A few dressed operators in place of all of T1 and T2: 9 electrons in 8 orbitals of the radical [CH2]N=CC

The radical C₃H₆N (SMILES [CH2]N=CC, with its heavy atoms numbered from the left). Bond lengths in Å: C1–N, N–C3 1.29; C1–H6, C4–H10 1.09. We keep 9 electrons in 8 localized ROHF/cc-pVDZ orbitals of the doublet, and freeze the other 22. Filled in the mean field: 1 = σ(C1–H6), 2 = σ(C4–H10), 3 = sp(N), 4 = π(C1–N–C3). Half filled: 5 = p(C1) − p(C3). Empty: 6 = π*(C1–N–C3), 7 = σ*(C4–H10), 8 = σ*(C1–H6).

H = Σ h_pq E_pq + ½ Σ (pq|rs)(E_pq E_rs − δ_qr E_ps), where E_pq = a_p†a_q + b_p†b_q, and a and b annihilate up and down electrons. Our bounds are for this finite model, defined by these rounded integrals, with h_pq = h_qp, (pq|rs) = (qp|rs) = (rs|pq) and all others zero. Repulsion integrals under 15 were replaced by their mean field. All energies are in millihartree.
h11 = −3191, h22 = −2617, h33 = −3326, h44 = −3185, h55 = −2673, h66 = −2754, h77 = −1746, h88 = −2310, h13 = 55, h14 = 30, h15 = 2, h16 = 19, h18 = −246, h23 = 1, h24 = 30, h25 = −10, h26 = −2, h27 = −87, h34 = 43, h35 = −98, h36 = 42, h38 = −39, h45 = −116, h46 = 348, h47 = −52, h56 = −99, h57 = −55, h58 = −17, h67 = 56, h68 = −43, h78 = −3
(11|11) = 703, (11|22) = 164, (11|33) = 266, (11|44) = 289, (11|55) = 370, (11|66) = 295, (11|77) = 163, (11|88) = 639, (22|22) = 678, (22|33) = 173, (22|44) = 200, (22|55) = 198, (22|66) = 218, (22|77) = 623, (22|88) = 162, (33|33) = 689, (33|44) = 479, (33|55) = 338, (33|66) = 473, (33|77) = 173, (33|88) = 282, (44|44) = 476, (44|55) = 357, (44|66) = 464, (44|77) = 200, (44|88) = 294, (55|55) = 378, (55|66) = 367, (55|77) = 196, (55|88) = 366, (66|66) = 485, (66|77) = 217, (66|88) = 300, (77|77) = 624, (77|88) = 161, (88|88) = 635
(15|15) = 27, (18|18) = 151, (27|27) = 150, (34|34) = 36, (35|35) = 27, (36|36) = 37, (45|45) = 73, (46|46) = 113, (56|56) = 89, (58|58) = 17
(11|16) = −19, (11|34) = −22, (11|35) = −26, (11|36) = −21, (11|38) = −33, (11|45) = 87, (11|56) = 101, (22|25) = −39, (22|26) = 34, (22|45) = −36, (22|46) = 23, (22|56) = −43, (22|57) = 24, (33|18) = 45, (33|27) = 16, (33|35) = 86, (33|38) = 56, (33|46) = −147, (33|47) = 18, (33|58) = 17, (44|18) = 48, (44|25) = 17, (44|26) = −16, (44|27) = 20, (44|35) = 27, (44|38) = 25, (44|45) = −17, (44|46) = −89, (44|47) = 16, (55|18) = 69, (55|25) = 15, (55|27) = 16, (55|45) = 30, (55|56) = 34, (66|18) = 51, (66|25) = 19, (66|26) = −18, (66|27) = 23, (66|35) = 24, (66|38) = 26, (66|45) = −28, (66|46) = −68, (66|47) = 16, (66|56) = −26, (77|25) = −35, (77|26) = 30, (77|45) = −35, (77|46) = 22, (77|56) = −42, (77|57) = 24, (88|34) = −22, (88|35) = −22, (88|36) = −22, (88|38) = −31, (88|45) = 85, (88|56) = 99
(15|16) = 15, (15|58) = 16, (18|45) = 29, (18|56) = 33, (27|57) = −16, (34|36) = −24, (34|45) = −16, (34|56) = −25, (35|38) = 15, (35|46) = −38, (36|45) = −22, (38|46) = −20, (45|56) = 73, (46|56) = −21

Can we bound the energy E of the lowest doublet to within 2 with a few well-chosen sums of cubic operators? The variational 2-RDM (two-electron reduced density matrix) lower bound, or bootstrap, is a semidefinite program. Its unknowns are the one- and two-body moments (expectation values), and it minimizes ⟨H⟩ under conditions that the true state meets. The moments that it finds, the minimizer, need not be those of any state. They can be taken real, and averaged over spin rotations. For an open shell, averaging over rotations makes the program smaller but the bound weaker. We start with the sum rules ⟨N⟩ = 9, ⟨E_pq N⟩ = 9⟨E_pq⟩ and ⟨S²⟩ = ¾, and with ⟨O†O⟩ ≥ 0 for every O that removes two electrons (the P condition), adds two (Q) or moves one (G). The three-index conditions T1 and T2 are large, so we impose them only on a few chosen operators, such as eigenvectors of their matrices at the current minimizer. Each can give a separate inequality, or a row of a small matrix, which covers their combinations too. At each step we try further conditions, shortlist them by their results, and from that list keep the cheapest that meets the target, or else the cheapest that gains at least half as much as the best.

For orbital 1, say, α1 = a1†a1, β1 = b1†b1, α1′ = 1 − α1, n1 = E11, m1 = 2 − n1, q1 = n1 − 1, S1 is its spin, and z1, s1 and d1 project on zero, single and double occupation. A configuration lists the number of electrons in each orbital. The upper bound comes from a trial state, here the lowest doublet eigenvector, at −16221.10. Its main configurations, with their weights rounded down, are 22221000 92.0%, 22211100 3.4%, 22201200 1.5%, 20221020 0.73%, 02221002 0.65%, 22220100 0.43%. Numbers are computed in floating point unless they are called proved. Proved bounds are rounded outwards. Unproved energies and gains can be off by 1 in their last digit, as we round them so that they add up. Working uses the printed numbers, an expectation value given without working uses the unrounded moments, and a 0 may be a small number rounded.

Step 1. P, Q and G give −16231.16, which leaves a gap of 10.06. We show a few of the moments, rounded, in units of 10⁻⁴. We mostly pick ones that differ a lot from the trial state's, or that a test below depends on.
moment | meaning | trial state | minimizer
d6 | π*(C1–N–C3) doubly occupied | 180 | 355
m2n6 | holes in σ(C4–H10) times electrons in π*(C1–N–C3) | 14 | 274
m2n7 | holes in σ(C4–H10) times electrons in σ*(C4–H10) | 318 | 355
n6n7 | electrons in π*(C1–N–C3) times electrons in σ*(C4–H10) | 14 | 283
S5·S7 | spin correlation of orbital 5 and σ*(C4–H10) | 0 | 40
E64² | a pair from π(C1–N–C3) to π*(C1–N–C3) | −2460 | −2846
E83E64 | electrons from sp(N) to σ*(C1–H6) and from π(C1–N–C3) to π*(C1–N–C3) | 458 | 1266
Against the trial state, the minimizer changes the terms of H that move no electrons by +11.3. Among the others, it saves most on moving a pair from π(C1–N–C3) to π*(C1–N–C3) (−4.4), then two electrons from sp(N) and π(C1–N–C3) to π*(C1–N–C3) and σ*(C1–H6) (−3.2), then a pair from σ(C1–H6) to σ*(C1–H6) (−2.7).

Erdahl's T1 condition is ⟨O†O + OO†⟩ ≥ 0 for any sum O of products of three annihilators. The three-body terms cancel. T2 is like T1, but for products of a creator followed by two annihilators.
We count one eigenvector for each spin multiplet, and mark the quartets with a star. T1's lowest eigenvalues are −94, −82, −74, −65, −58, −55, −55*, −51, −49. T2's lowest eigenvalues are −192, −164, −144*, −142, −123, −117, −108*, −101, −96. The lowest eigenvector of T2 begins 0.69 a6†b6a5 − 0.36 a6†a6b5 + 0.32 b6†b6b5 − 0.21 a4†a5b4 − 0.18 b5†b6b4. These terms carry 78% of its weight, and on their own give ⟨O†O + OO†⟩ = 196, so the small terms are what makes it negative.

To find the numbered tests, we scan thousands of simple three-index inequalities at the minimizer, and pick a few that it breaks, favouring short ones with a large estimated gain.

(1) This tests the spins and occupations of σ(C4–H10), orbital 5 and σ*(C4–H10) with the T1 operators u = a2b5a7 and v = a2a5b7, writing (u,v) for ⟨u†v + vu†⟩.
(u,u) = ⟨α2β5α7 + α2′β5′α7′⟩ = ⟨¼ m2 + ¼ n7 − ¼ m2q5 − ¼ m2n7 + ¼ q5n7 − ⅓ S2·S5 + ⅓ S2·S7 − ⅓ S5·S7⟩ = ¼(182) + ¼(186) − ¼(1) − ¼(355) + ¼(1) − ⅓(38) + ⅓(1) − ⅓(40) ≈ −22.4, which is already impossible
(v,v) = ⟨α2α5β7 + α2′α5′β7′⟩ = ⟨¼ m2 + ¼ n7 − ¼ m2q5 − ¼ m2n7 + ¼ q5n7 + ⅓ S2·S5 − ⅓ S2·S7 − ⅓ S5·S7⟩ = ¼(182) + ¼(186) − ¼(1) − ¼(355) + ¼(1) + ⅓(38) − ⅓(1) − ⅓(40) = 2.25
(u,v) = ⟨−a5†b7†b5a7⟩ = ⟨⅔ S5·S7⟩ = ⅔(40) ≈ 26.7
For O = 2u − v, (O,O) = 4(−22.4) + 2.25 − 4(26.7) ≈ −194, which is impossible. The trial state gives 6.7.

T2′ extends T2 by letting each of its two squares add its own single annihilators, on any of the same orbitals, to O. Three sets in braces give the orbitals for each of O's three factors. Eigenvectors halfway to the trial state are taken at the mean of its moments and the minimizer's.
A condition's cost is its number of Lagrange multipliers: one for an equation or inequality, and r(r + 1)/2 for each spin block with r rows, which makes 6304 for P, Q and G. Its gain is the rise in the bound when we add it and solve again.
To search for good orbitals for a type of condition, we estimate the gains of many choices, solve with up to three of the most promising, and list the best. Other candidates may just take the orbitals of a numbered test. In all we solve with 12 conditions, and list 11.
condition | cost | gain
(1) alone | 1 | 0.23
7 lowest T1 eigenvectors as separate inequalities | 7 | 2.11
7 lowest T2 eigenvectors as separate inequalities | 7 | 2.47
14 lowest T1 eigenvectors as separate inequalities | 14 | 2.23
14 lowest T2 eigenvectors as separate inequalities | 14 | 2.76
7 lowest T2 eigenvectors as one matrix | 18 | 2.79
7 lowest T1 eigenvectors as one matrix | 22 | 2.23
7 lowest T1 eigenvectors halfway to the trial state as one matrix | 22 | 2.59
7 lowest T2 eigenvectors halfway to the trial state as one matrix | 22 | 3.31
T2 on {4,6}†{5}{4,5,6} | 65 | 1.68
T2′ on the commutators [H, a_p] | 300 | 0.00
We keep the 7 lowest T2 eigenvectors as separate inequalities, and the gap falls to 7.59.

Step 2.
moment | meaning | trial state | minimizer
z4 | π(C1–N–C3) empty | 165 | 233
n6n7 | electrons in π*(C1–N–C3) times electrons in σ*(C4–H10) | 14 | 190
n6n8 | electrons in π*(C1–N–C3) times electrons in σ*(C1–H6) | 26 | 208
S4·S5 | spin correlation of π(C1–N–C3) and orbital 5 | −195 | −219
E83E64 | electrons from sp(N) to σ*(C1–H6) and from π(C1–N–C3) to π*(C1–N–C3) | 458 | 1191

T1's lowest eigenvalues are −76, −58, −51, −49, −44, −42, −39, −38, −36. T2's lowest eigenvalues are −104*, −98, −89, −83, −81, −71, −68, −67, −64. The lowest eigenvector of T2 begins 0.92 a4†b5b4 + 0.19 a4†b4b3 − 0.19 a6†b6b5 − 0.14 a4†b6b4 − 0.08 a4†b4b2. These terms carry 94% of its weight, and on their own give ⟨O†O + OO†⟩ = −12.

(2) This tests the amplitude for moving an electron from π(C1–N–C3) to π*(C1–N–C3) with the T2 operators u = b4†a4a5, v = b4†a5a6 and w = b6†a4a5.
(u,u) = ⟨α4β4′α5 + α4′β4α5′⟩ = ⟨½ m4 − z4 + ⅔ S4·S5⟩ = −21, which is already impossible
(v,v) = ⟨β4′α5α6 + β4α5′α6′⟩ = ⟨½ − ¼ m4 − ½ q5 − ¼ n6 + ¼ m4q5 + ¼ m4n6 + ¼ q5n6 + ⅓ S4·S5 + ⅓ S4·S6 + ⅓ S5·S6⟩ = 4813
(w,w) = ⟨α4α5β6′ + α4′α5′β6⟩ = ⟨½ − ¼ m4 + ½ q5 − ¼ n6 − ¼ m4q5 + ¼ m4n6 − ¼ q5n6 + ⅓ S4·S5 + ⅓ S4·S6 + ⅓ S5·S6⟩ = 4746
(u,v) = ⟨a6†a4 − a6†a4β4′ − a6†a4α5⟩ = ⟨⅓ E64 − ½ E64m4 − ⅙ E64q5 + ⅙ E54E65⟩ = −380
(u,w) = ⟨b6†b4α4′ − b6†b4α5⟩ = ⟨−⅓ E64 + ½ E64m4 − ⅓ E64q5 − ⅙ E54E65⟩ = 395
(v,w) = ⟨a6†b6†b4a4⟩ = ⟨½ E64²⟩ = −1321
For O = 15u + v − w, (O,O) = 225(−21) + 4813 + 4746 + 30(−380) − 30(395) − 2(−1321) = −15774, which is impossible. The trial state gives 6147. Mixing in 15774/21921 ≈ 72% of the trial state would repair it, so alone it can close at most that much of the gap.

We solve with 11 conditions, and list 10.
condition | cost | gain
lowest T1 eigenvector | 1 | 0.38
lowest T2 eigenvector | 1 | 0.49
(2) alone | 1 | 0.20
7 lowest T1 eigenvectors as separate inequalities | 7 | 0.67
7 lowest T2 eigenvectors as separate inequalities | 7 | 0.80
7 lowest T2 eigenvectors as one matrix | 22 | 0.93
7 lowest T1 eigenvectors as one matrix | 28 | 1.04
7 lowest T1 eigenvectors halfway to the trial state as one matrix | 28 | 1.37
T2 on {1,8}†{5}{1,8} | 46 | 0.81
7 lowest T2 eigenvectors in one matrix with those kept | 72 | 1.35
We keep the 7 lowest T2 eigenvectors as separate inequalities, and the gap falls to 6.79.

Step 3.
moment | meaning | trial state | minimizer
z1 | σ(C1–H6) empty | 72 | 96
m2m3 | holes in σ(C4–H10) times holes in sp(N) | 1 | 136
m3n7 | holes in sp(N) times electrons in σ*(C4–H10) | 1 | 140
E51E85 | electrons from σ(C1–H6) to orbital 5 and from orbital 5 to σ*(C1–H6) | −358 | −859
E83E64 | electrons from sp(N) to σ*(C1–H6) and from π(C1–N–C3) to π*(C1–N–C3) | 458 | 1069

T1's lowest eigenvalues are −51, −46, −38, −34, −31, −30, −29, −27, −24. T2's lowest eigenvalues are −71, −66, −65, −61, −61, −58, −56, −53, −51. The lowest eigenvector of T2 begins 0.44 a7†a7b2 + 0.44 b7†b7b2 + 0.40 a2†b2a2 + 0.31 a3†a3b2 + 0.28 b3†b3b2. These terms carry 72% of its weight, and on their own give ⟨O†O + OO†⟩ = 493.

(3) This tests the amplitude for moving an electron from σ(C1–H6) to σ*(C1–H6) with the T2 operators u = b1†a1a8 and v = b5†a1a5.
(u,u) = ⟨α1β1′α8 + α1′β1α8′⟩ = ⟨½ m1 − z1 + ⅔ S1·S8⟩ = ½(200) − 96 + ⅔(−3) = 2
(v,v) = ⟨α1α5β5′ + α1′α5′β5⟩ = ⟨½ s5 + ⅔ S1·S5⟩ = ½(9845) + ⅔(−5) ≈ 4919
(u,v) = ⟨−a8†b5†b1a5⟩ = ⟨−⅙ E81 − ⅙ E81q5 − ⅓ E51E85⟩ = −⅙(8) − ⅙(−46) − ⅓(−859) ≈ 293
For O = 20u − v, (O,O) = 400(2) + 4919 − 40(293) = −6001, which is impossible. The trial state gives 2468. So alone it can close at most 6001/8469 ≈ 71% of the gap.

We solve with 11 conditions, and list 10.
condition | cost | gain
lowest T2 eigenvector | 1 | 0.05
(3) alone | 1 | 0.34
7 lowest T1 eigenvectors as separate inequalities | 7 | 0.52
7 lowest T2 eigenvectors as separate inequalities | 7 | 0.59
14 lowest T1 eigenvectors as separate inequalities | 14 | 0.58
7 lowest T1 eigenvectors as one matrix | 28 | 0.62
7 lowest T1 eigenvectors halfway to the trial state as one matrix | 28 | 0.77
7 lowest T2 eigenvectors as one matrix | 28 | 0.72
T1 on {1,8}{1,5,8}{1,6,8} | 115 | 0.71
7 lowest T2 eigenvectors in one matrix with those kept | 177 | 1.31
We keep the 7 lowest T1 eigenvectors halfway to the trial state as one matrix, and the gap falls to 6.02.

Step 4.
moment | meaning | trial state | minimizer
z1 | σ(C1–H6) empty | 72 | 93
m2n6 | holes in σ(C4–H10) times electrons in π*(C1–N–C3) | 14 | 131
n6n7 | electrons in π*(C1–N–C3) times electrons in σ*(C4–H10) | 14 | 134
E51E85 | electrons from σ(C1–H6) to orbital 5 and from orbital 5 to σ*(C1–H6) | −358 | −828
E83E64 | electrons from sp(N) to σ*(C1–H6) and from π(C1–N–C3) to π*(C1–N–C3) | 458 | 1037
Against the trial state, the minimizer changes the terms of H that move no electrons by +8.8. Among the others, it saves most on moving two electrons from sp(N) and π(C1–N–C3) to π*(C1–N–C3) and σ*(C1–H6) (−2.3), then an electron from σ(C1–H6) to σ*(C1–H6) (−1.6), then an electron from π(C1–N–C3) to π*(C1–N–C3) (−1.4).

T1's lowest eigenvalues are −42, −41, −31, −30, −29, −28, −26, −24, −22. T2's lowest eigenvalues are −62, −61, −57, −55, −53, −51, −50, −48, −48.

(4) This tests the amplitude for moving an electron from σ(C1–H6) to σ*(C1–H6) with the T2 operators u = b1†a1a8, v = b5†a1a8 and w = b5†a1a5.
(u,u) = ⟨α1β1′α8 + α1′β1α8′⟩ = ⟨½ m1 − z1 + ⅔ S1·S8⟩ = ½(194) − 93 + ⅔(−4) ≈ 1.3
(v,v) = ⟨α1β5′α8 + α1′β5α8′⟩ = ⟨¼ m1 + ¼ n8 + ¼ m1q5 − ¼ m1n8 − ¼ q5n8 + ⅓ S1·S5 + ⅓ S1·S8 + ⅓ S5·S8⟩ = ¼(194) + ¼(193) + ¼(53) − ¼(366) − ¼(50) + ⅓(−20) + ⅓(−4) + ⅓(−29) ≈ −11.7, which is already impossible
(w,w) = ⟨α1α5β5′ + α1′α5′β5⟩ = ⟨½ s5 + ⅔ S1·S5⟩ = ½(9863) + ⅔(−20) ≈ 4918
(u,v) = ⟨b5†b1α1′ − b5†b1α8⟩ = ⟨½ E51m1 − ⅓ E51n8 − ⅙ E81E58⟩ = ½(−9) − ⅓(4) − ⅙(4) = −6.5
(u,w) = ⟨−a8†b5†b1a5⟩ = ⟨−⅙ E81 − ⅙ E81q5 − ⅓ E51E85⟩ = −⅙(13) − ⅙(−45) − ⅓(−828) ≈ 281
(v,w) = ⟨a8†a5 − a8†a5α1′ − a8†a5β5⟩ = ⟨½ E85m5 − ⅙ E85m1 − ⅙ E81E15⟩ = ½(−99) − ⅙(14) − ⅙(12) ≈ −54
For O = 20u + 11v − w, (O,O) = 400(1.3) + 121(−11.7) + 4918 + 440(−6.5) − 40(281) − 22(−54) ≈ −8890, which is impossible. The trial state gives 3119. So alone it can close at most 8890/12009 ≈ 74% of the gap.

We solve with 11 conditions, and list 10.
condition | cost | gain
lowest T1 eigenvector | 1 | 0.24
(4) alone | 1 | 0.27
7 lowest T1 eigenvectors as separate inequalities | 7 | 0.34
7 lowest T2 eigenvectors as separate inequalities | 7 | 0.53
14 lowest T2 eigenvectors as separate inequalities | 14 | 0.55
7 lowest T1 eigenvectors as one matrix | 28 | 0.41
7 lowest T2 eigenvectors as one matrix | 28 | 0.67
T2 on {1,5}†{1}{5,8} | 46 | 0.37
7 lowest T1 eigenvectors in one matrix with those kept | 105 | 0.51
7 lowest T2 eigenvectors in one matrix with those kept | 177 | 1.15
We keep the 7 lowest T2 eigenvectors as one matrix, and the gap falls to 5.35.

Step 5.
moment | meaning | trial state | minimizer
m1n8 | holes in σ(C1–H6) times electrons in σ*(C1–H6) | 301 | 348
m1q5 | holes in σ(C1–H6) times excess electrons in orbital 5 | 0 | 57
m4n7 | holes in π(C1–N–C3) times electrons in σ*(C4–H10) | 15 | 140
n6n7 | electrons in π*(C1–N–C3) times electrons in σ*(C4–H10) | 14 | 146
E83E64 | electrons from sp(N) to σ*(C1–H6) and from π(C1–N–C3) to π*(C1–N–C3) | 458 | 951

T1's lowest eigenvalues are −35, −33, −32, −28, −27, −26, −22, −19, −18*. T2's lowest eigenvalues are −50, −49, −49, −47, −43, −43, −42, −41, −40. The lowest eigenvector of T2 begins 0.38 b5†b6b4 + 0.29 a5†b6a4 − 0.23 a2†a5b2 + 0.20 b5†b8b1 + 0.17 a4†a5b4. These terms carry 35% of its weight, and on their own give ⟨O†O + OO†⟩ = 87.

(5) This tests a diagonal element of T1 on σ(C1–H6), orbital 5 and σ*(C1–H6), with u = a1a5a8.
(u,u) = ⟨α1α5α8 + α1′α5′α8′⟩ = ⟨¼ m1 + ¼ n8 − ¼ m1q5 − ¼ m1n8 + ¼ q5n8 + ⅓ S1·S5 + ⅓ S1·S8 + ⅓ S5·S8⟩ = ¼(188) + ¼(185) − ¼(57) − ¼(348) + ¼(43) + ⅓(−20) + ⅓(−6) + ⅓(−22) = −13.25, which is impossible. The trial state gives 2.5.

We solve with 11 conditions, and list 10.
condition | cost | gain
T1 on {1}{5}{8} | 4 | 0.09
7 lowest T1 eigenvectors as separate inequalities | 7 | 0.17
7 lowest T2 eigenvectors as separate inequalities | 7 | 0.21
14 lowest T1 eigenvectors as separate inequalities | 14 | 0.25
7 lowest T1 eigenvectors as one matrix | 28 | 0.24
7 lowest T2 eigenvectors as one matrix | 28 | 0.32
7 lowest T2 eigenvectors halfway to the trial state as one matrix | 28 | 0.51
T2 on {1,3,5}†{1}{5,8} | 99 | 0.21
7 lowest T1 eigenvectors in one matrix with those kept | 105 | 0.34
7 lowest T2 eigenvectors in one matrix with those kept | 331 | 0.87
We keep the 7 lowest T2 eigenvectors halfway to the trial state as one matrix, and the gap falls to 4.84.

Step 6.
moment | meaning | trial state | minimizer
s5 | orbital 5 singly occupied | 9887 | 9810
m1n8 | holes in σ(C1–H6) times electrons in σ*(C1–H6) | 301 | 337
m1q5 | holes in σ(C1–H6) times excess electrons in orbital 5 | 0 | 63
n6n7 | electrons in π*(C1–N–C3) times electrons in σ*(C4–H10) | 14 | 128
E83E64 | electrons from sp(N) to σ*(C1–H6) and from π(C1–N–C3) to π*(C1–N–C3) | 458 | 886

T1's lowest eigenvalues are −40, −37, −35, −29, −27, −24, −23, −22, −20. T2's lowest eigenvalues are −50, −49, −48, −45, −45, −43, −41, −40, −40. The lowest eigenvector of T2 begins 0.28 a7†b7a5 − 0.25 a6†b6a5 − 0.23 b5†b6b4 + 0.21 a6†a6b5 − 0.20 a7†a7b5. These terms carry 28% of its weight, and on their own give ⟨O†O + OO†⟩ = 63.

(6) This tests the amplitude for moving two electrons from σ(C4–H10) and σ*(C4–H10) to orbital 5 and σ*(C1–H6) with the T1 operators u = a1a5a8 and v = a1a2a7.
(u,u) = ⟨α1α5α8 + α1′α5′α8′⟩ = ⟨¼ m1 + ¼ n8 − ¼ m1q5 − ¼ m1n8 + ¼ q5n8 + ⅓ S1·S5 + ⅓ S1·S8 + ⅓ S5·S8⟩ = ¼(186) + ¼(180) − ¼(63) − ¼(337) + ¼(43) + ⅓(−18) + ⅓(−8) + ⅓(−16) = −11.75, which is already impossible
(v,v) = ⟨α1α2α7 + α1′α2′α7′⟩ = ⟨½ n7 + ¼ m1m2 − ¼ m1n7 − ¼ m2n7 + ⅓ S1·S2 + ⅓ S1·S7 + ⅓ S2·S7⟩ = ½(178) + ¼(56) − ¼(61) − ¼(335) + ⅓(2) + ⅓(0) + ⅓(0) ≈ 4.7
(u,v) = ⟨a5†a8†a7a2⟩ = ⟨⅙ E52E87 − ⅙ E82E57⟩ = ⅙(−14) − ⅙(8) ≈ −3.7
For O = 3u + v, (O,O) = 9(−11.75) + 4.7 + 6(−3.7) ≈ −123, which is impossible. The trial state gives 25.9.

We solve with 11 conditions, and list 10.
condition | cost | gain
lowest T1 eigenvector | 1 | 0.10
lowest T2 eigenvector | 1 | 0.12
(6) with any coefficients | 3 | 0.07
7 lowest T1 eigenvectors as separate inequalities | 7 | 0.15
7 lowest T2 eigenvectors as separate inequalities | 7 | 0.26
7 lowest T1 eigenvectors as one matrix | 28 | 0.19
7 lowest T2 eigenvectors as one matrix | 28 | 0.31
T1 on {1}{6,8}{3,5,8} | 81 | 0.15
7 lowest T1 eigenvectors in one matrix with those kept | 105 | 0.31
7 lowest T2 eigenvectors in one matrix with those kept | 534 | 0.88
We keep the 7 lowest T2 eigenvectors in one matrix with those kept, and the gap falls to 3.96.

We stop here, at our limit of six steps.

These six additions cost 632, and fall short of the target. Leaving out each addition in turn would lose 0.00, 0.00, 0.98, 0.00, 0.00 and 0.88. For comparison, P, Q and G would leave 3.14 with all of T1 at a cost of 15792, or 0.21 with all of T2′ at a cost of 164856.

For the member of the multiplet with Sz = S, which S₊ annihilates, instead of the average over rotations, P, Q and G alone would cost 18200 and leave an energy gap of 3.38.

For the conditions that we kept, the Lagrange multipliers write H as a constant plus terms with nonnegative expectation values (a sum-of-squares certificate, too long to print). Rounding them and the trial state, checking in exact arithmetic and rounding the result outwards proves −16225.07 ≤ E ≤ −16221.10.
Evaluating the certificate in the trial state shows where the remaining gap is, rounded so as to add up: 0.17 in P, 0.52 in Q, 1.83 in G, 0.29 in step 3's addition and 1.15 in step 6's addition. The other conditions have under 0.01 each.